Local energies of the spin-1 XXZ period-three chain with biquadratic exchange

Each cell n ∈ ℤ has spins aₙ, bₙ and cₙ of length 1 (ħ = 1), and

H = Σₙ [aˣₙbˣₙ + aʸₙbʸₙ + 3 aᶻₙbᶻₙ + 0.75 (bˣₙcˣₙ + bʸₙcʸₙ) + 2.25 bᶻₙcᶻₙ + 2 (cˣₙaˣₙ₊₁ + cʸₙaʸₙ₊₁) + 6 cᶻₙaᶻₙ₊₁ − 0.5 (aₙ·bₙ)²].

Bound the ground-state energy per cell, e, by Barta's inequality with Jastrow functions.

Bounds are rounded outwards (lower ones down, upper ones and ⟨H⟩ up), but values after ≈ are rounded to the nearest. Gaps come from the printed bounds.

Turning a₁, c₁, b₂, a₃, c₃, b₄, … by π about z leaves no positive off-diagonal element. The ground state is then nonnegative, so for any ψ > 0, e is an average of the local energy Hψ/ψ per cell over configurations, and at least its minimum. For spins of length s and z component m, put ψ = φ Π √binomial(2s, s + m). A step from m to m ± 1 then contributes s ∓ m in place of a square root. A pattern lists the sites in the order a₁, b₁, c₁, a₂, … and repeats. In patterns, +, 0 and − are m = 1, 0 and −1.

For φ = 1 the local energy is 10.75 on +++, −0.25 on ++0, −11.25 on ++−, 3.75 on +0+, −12.25 on +0−, −15.25 on +−− and −21.25 on +−+−+−, and a search of all patterns finds nothing lower than −21.25.

For φ = Πₙ u^((aᶻₙ)² + (bᶻₙ)² + (cᶻₙ)²), lowering aᶻₙ and raising bᶻₙ multiplies φ by u^(−2aᶻₙ + 2bᶻₙ + 2); lowering bᶻₙ and raising cᶻₙ, by u^(−2bᶻₙ + 2cᶻₙ + 2); lowering cᶻₙ and raising aᶻₙ₊₁, by u^(−2cᶻₙ + 2aᶻₙ₊₁ + 2); lowering aᶻₙ twice and raising bᶻₙ twice, by 1 (with the values before the move).

pattern | local energy | at u = 7/4
+++ | 10.75 | 10.7500
++0 | −0.25 | −0.2500
++− | −5.75 − 5.5u⁻² | −7.5459
+0+ | 3.75 | 3.7500
+−− | −8.25 − 7u⁻² | −10.5357
000 | −1 − 4.25u² | −14.0156
+−+−+− | −12.75 − 8.5u⁻² | −15.5255

Each piece of the local energy depends on at most two consecutive spins, so a configuration is a path through overlapping words, and the lowest is a cycle. The table shows a few, including the lowest from a search of them all, the pattern +−+−+−, so e ≥ −3043/196 ≈ −15.5255.

A matrix-product state of bond dimension 32 gives e ≤ −12.8682. Each row below optimizes one factor for every product of z components of its type and of even degree. Distances count places in the order above. The factors printed above were simplified, so a row of the same type can do better. A gap is the distance to −12.8682 as a fraction of that bound's depth below the infinite-temperature energy of −2/3.

products | factors | e ≥ | gap | some lowest patterns | ⟨H⟩ in ψ | time
one site | 3 | −15.280 | 20% | 000, +−+−+− | −3.651 | 0.01 s
pairs, distance ≤ 1 | 6 | −12.977 | 0.89% | 000, ++0−−0, +−+−+− | −10.627 | 0.02 s
pairs, distance ≤ 2 | 9 | −12.936 | 0.56% | 000, +−+−+−, 0+00−0 | −10.553 | 0.03 s
pairs, distance ≤ 3 | 12 | −12.913 | 0.37% | ++0−−0, +−+−+−, +−+−00 | −11.286 | 0.2 s
degree ≤ 4, distance ≤ 1 | 9 | −12.966 | 0.80% | 000, ++0−−0, +00−00 | −10.718 | 0.04 s
degree ≤ 4, distance ≤ 2 | 24 | −12.917 | 0.40% | 000, +++−−−, +−+−+− | −10.450 | 0.4 s

So local energies and that state give −12.913 ≤ e ≤ −12.8682. The lower bound comes from the optimized factors of the row “pairs, distance ≤ 3”, by a separate certificate that is not printed. For comparison, locally translation-invariant density matrices on six spins give e ≥ −12.8715 (1 s), a gap of 0.0033, which is 14 times narrower than the 0.0448 of local energies. Altogether, with those density matrices, −12.8715 ≤ e ≤ −12.8682.